The order of the levels of a one-electron model of Db⁸⁺

In the continuum in three dimensions, H = −½∇² + V(r) in atomic units, with V(r) = −(9 + 96/(1 + 5.1(e^(1.4r) − 1)))/r. The parameters are round model values. A level's label starts with its number of radial nodes plus ℓ + 1. In what order do the bound levels come, as 97 spin-½ particles fill them, and how short a proof does each step have?

Bounds are rounded outwards (lower ones down, upper ones up), and each staircase's heights away from the curve that it bounds, sometimes with an extra margin. Gaps between levels come from the printed numbers.

At a fixed energy ε, w = √r times the radial function obeys w″ = Qw in the variable ln r, with Q = (ℓ + ½)² + 2r²(V − ε). By Sturm's theorem its zeros count the sector's levels below ε, and raising Q can only remove zeros. So a staircase above Q can prove that one level is below ε, and a staircase below Q that the next is above. The table lists consecutive levels from a validated integration, leaving out the deepest, with the running number of states. It then gives the gap to the next level, between the middles of their intervals and relative to the lower one's binding energy, a separating ε, and the fewest steps found for the two staircases, with at most 60 each and round radii.

level | E between | states | gap | ε | steps
4f | −39.31 and −39.30 | 60 | 40% | −35 | 18 + 20
5s | −23.47 and −23.46 | 62 | 11% | – | none found
5p | −20.89 and −20.88 | 68 | 23% | −18 | 46 + 45
5d | −16.15 and −16.14 | 78 | 37% | −12 | 17 + 18
5f | −10.11 and −10.10 | 92 | 17% | – | none found
6s | −8.425 and −8.424 | 94 | 12% | – | none found
6p | −7.386 and −7.385 | 100 | 25% | −6.5 | 56 + 29
6d | −5.569 and −5.568 | 110 | 23% | −4.7 | 29 + 15
5g | −4.289 and −4.288 | 128 | 13% | – | none found
7s | −3.727 and −3.726 | 130 | – | – | –
In this model the 97 particles leave three places free in 6p.

Two of these pairs of staircases are written out below. On a step of height ±k², let a be k times its length in ln r. Then y = w′/w becomes k(y + k tanh a)/(k + y tanh a) for +k², and k(y − k tan a)/(k + y tan a) for −k². A finite first step starts w at y = k, and the last step adds a zero if it's entered with y < −k. A wall is an infinitely high step, which starts w at zero or ends the count. Each row gives the radius where a step ends, its height (proved in interval arithmetic), a, the new y and the zeros so far. The proof itself uses unrounded a and y.

For 4f < −35, Q = 12.25 − 18r + 70r² − 1920r/(51e^(1.4r) − 41), and a staircase above Q must give at least one zero:
r | height | a | y | zeros
0.049 | 12.26 | – | 3.501 | 0
0.072 | 4.63 | 0.8281 | 2.357 | 0
0.089 | 2.35 | 0.3249 | 1.914 | 0
0.105 | 1.02 | 0.1670 | 1.585 | 0
0.12 | −0.02 | 0.01888 | 1.306 | 0
0.135 | −0.82 | 0.1067 | 1.047 | 0
0.155 | −1.48 | 0.1681 | 0.7335 | 0
0.175 | −2.16 | 0.1784 | 0.4299 | 0
0.2 | −2.66 | 0.2178 | 0.06515 | 0
0.265 | −3.05 | 0.4915 | −0.8526 | 0
0.3 | −2.57 | 0.1989 | −1.317 | 0
0.34 | −1.66 | 0.1613 | −1.831 | 0
0.38 | −0.4 | 0.07035 | −2.356 | 0
0.43 | 1.62 | 0.1573 | −3.034 | 0
0.49 | 4.63 | 0.2811 | −3.982 | 0
0.59 | 11 | 0.6160 | −6.332 | 0
0.84 | 33.55 | 2.046 | 12.74 | 1
∞ | wall | – | – | 1

For 5s > −35, Q = 0.25 − 18r + 70r² − 1920r/(51e^(1.4r) − 41), and a staircase below Q must give at most four zeros:
r | height | a | y | zeros
0.0007 | 0.1 | – | 0.3162 | 0
0.00165 | −0.1 | 0.2711 | 0.1787 | 0
0.00265 | −0.3 | 0.2595 | 0.03059 | 0
0.0036 | −0.5 | 0.2166 | −0.1239 | 0
0.005 | −0.8 | 0.2938 | −0.4117 | 0
0.0071 | −1.2 | 0.3841 | −1.008 | 0
0.011 | −1.9 | 0.6035 | −3.946 | 0
0.0235 | −4 | 1.518 | 1.150 | 1
0.031 | −5.1 | 0.6255 | −0.3520 | 1
0.039 | −6.2 | 0.5716 | −2.149 | 1
0.049 | −7.4 | 0.6209 | −9.417 | 1
0.088 | −11 | 1.942 | −0.1078 | 2
0.115 | −12.6 | 0.9499 | −5.295 | 2
0.37 | −15.3 | 4.571 | 3.852 | 4
0.43 | −12.8 | 0.5377 | 1.047 | 4
0.49 | −10.4 | 0.4212 | −0.3476 | 4
0.56 | −7.4 | 0.3632 | −1.452 | 4
0.65 | −3.1 | 0.2624 | −2.473 | 4
0.77 | 3.5 | 0.3170 | −3.194 | 4
∞ | 14.3 | – | k ≈ 3.782 | 4

For 5d < −12, Q = 6.25 − 18r + 24r² − 1920r/(51e^(1.4r) − 41), and a staircase above Q must give at least three zeros:
r | height | a | y | zeros
0.0255 | 6.3 | – | 2.510 | 0
0.038 | 1.7 | 0.5201 | 1.632 | 0
0.051 | −0.1 | 0.09305 | 1.082 | 0
0.06 | −1.7 | 0.2119 | 0.6798 | 0
0.07 | −2.7 | 0.2533 | 0.2298 | 0
0.084 | −3.7 | 0.3507 | −0.4540 | 0
0.099 | −4.9 | 0.3637 | −1.406 | 0
0.18 | −6.1 | 1.477 | 5.481 | 1
0.225 | −10.2 | 0.7127 | 1.096 | 1
0.56 | −11.5 | 3.092 | 1.284 | 2
0.66 | −9.6 | 0.5091 | −0.3617 | 2
0.74 | −7.7 | 0.3175 | −1.331 | 2
0.84 | −4.9 | 0.2806 | −2.381 | 2
0.96 | −0.8 | 0.1194 | −3.656 | 2
1.15 | 7 | 0.4778 | −6.428 | 2
1.65 | 35.2 | 2.142 | 12.16 | 3
∞ | wall | – | – | 3

For 5f > −12, Q = 12.25 − 18r + 24r² − 1920r/(51e^(1.4r) − 41), and a staircase below Q must give at most one zero:
r | height | a | y | zeros
0.064 | 2.88 | – | 1.697 | 0
0.084 | 1.05 | 0.2786 | 1.362 | 0
0.1 | −0.18 | 0.07397 | 1.075 | 0
0.115 | −1.18 | 0.1518 | 0.7894 | 0
0.13 | −2.06 | 0.1760 | 0.4866 | 0
0.15 | −3.06 | 0.2503 | 0.03673 | 0
0.17 | −3.89 | 0.2469 | −0.4581 | 0
0.195 | −4.75 | 0.2990 | −1.208 | 0
0.23 | −5.66 | 0.3927 | −2.778 | 0
0.5 | −7.05 | 2.062 | 0.7397 | 1
0.57 | −6.31 | 0.3291 | −0.1075 | 1
0.64 | −5.36 | 0.2682 | −0.7533 | 1
0.71 | −4.08 | 0.2097 | −1.285 | 1
0.79 | −2.52 | 0.1695 | −1.807 | 1
0.88 | −0.4 | 0.06823 | −2.299 | 1
1 | 2.37 | 0.1968 | −2.818 | 1
1.25 | 6.67 | 0.5763 | −3.409 | 1
∞ | 17.74 | – | k ≈ 4.212 | 1